Free energy of the Blume–Capel model on the king's-move lattice

The infinite king's-move lattice has a site at each integer (x,y). Bonds join sites that differ by (1,0), (0,1), (1,−1) or (1,1). Each site has a spin σ = +1, 0 or −1. The Boltzmann weight has a factor (1/2)^(σᵢσⱼ) for each bond and (1/10)^(σᵢ²) for each site. Bound κ = lim Z^(1/N), where Z sums these weights on a rectangle of N sites with free boundaries. The free energy per site is −kT ln κ.

Bounds are rounded outwards (lower ones down, upper ones up). Gaps and percentages come from the printed numbers.

Let λₙ and μₙ be the growth factors of Z per row on an open strip and on a cylinder, with rows of n sites. Building Z column by column instead uses a matrix S that is symmetric, because the weights are mirror symmetric. Rayleigh's principle for S, with half of a strip as trial vector, gives κ^(n−m) ≥ λₙ/λₘ for odd m < n, and tr Sⁿ gives κⁿ ≤ μₙ for even n (Calkin–Wilf).

Each growth factor is the top eigenvalue of a transfer matrix T. Rows equivalent under spatial symmetry or exchanging + with − form one class, as do those joined by a slash, which continue alike. Entry (i, j) sums the weights of all rows of class j that can follow one of class i.

Strip of 1, on +, 0: 20T = [5 20; 4 20], so λ₁ = (25 + √545)/40 ≈ 1.2086.
Strip of 2, on ++, +0, +−/00: 3200T = [257 2720 3328; 68 1600 3328; 32 1280 3328] maps (18, 14, 13) to (85970, 66888, 61760), so 61760/13 ≤ 3200λ₂ ≤ 66888/14. Numerically, λ₂ ≈ 1.4873.
Cylinder of 2, joined both ways round, on ++, +0, +−, 00: 25600T = [4097 41600 2048 25600; 520 17280 2560 25600; 128 12800 4352 25600; 128 10240 2048 25600] maps (17, 10, 9, 8) to (708881, 409480, 374144, 327808), so 409480/10 ≤ 25600μ₂ ≤ 708881/17. Numerically, μ₂ ≈ 1.6020.

Each eigenvalue lies between a Rayleigh quotient and the largest ratio (Tv)ᵢ/vᵢ of a positive vector (Collatz–Wielandt), and what follows uses those enclosures unrounded, or the exact values. The table takes the best m, and gives the least gap so far in ln κ over the estimated entropy, Δ ≈ 0.634 per site.
n | m | κ ≥ | κ ≤ | gap/Δ | time
2 | 1 | 1.2305 | 1.2657 | 4.4% | <0.01 s
3 | 1 | 1.2318 | – | 4.3% | <0.01 s
4 | 3 | 1.2333 | 1.2347 | 0.18% | <0.01 s
5 | 3 | 1.2333 | – | 0.18% | <0.01 s
6 | 5 | 1.233406 | 1.233487 | 0.010% | 0.01 s
7 | 5 | 1.233406 | – | 0.010% | 0.01 s
8 | 7 | 1.2334072 | 1.2334136 | 0.00082% | 0.1 s
9 | 7 | 1.2334072 | – | 0.00082% | 0.1 s
10 | 9 | 1.23340727 | 1.23340784 | 7.3×10⁻⁵% | 1 s
11 | 9 | 1.23340727 | – | 7.3×10⁻⁵% | 1 s
12 | 11 | 1.233407279 | 1.233407332 | 6.8×10⁻⁶% | 12 s

Parity matters here: μ₃^(1/3) = 1.2290 is below κ. In ln κ, the row n = 4 lies 0.014% of Δ below the best lower bound and 0.17% above the best upper one, whereas the naive λ₄^(1/4) = 1.2264 lies 0.90% below the lower.

Altogether 0.209780485 ≤ ln κ ≤ 0.209780529. Averaging each interaction independently, like Pauling, gives κ ≈ 6/5 × (145/144)² × 21025/20736 = 1.23368, whose logarithm lies 0.035% of Δ above the upper bound.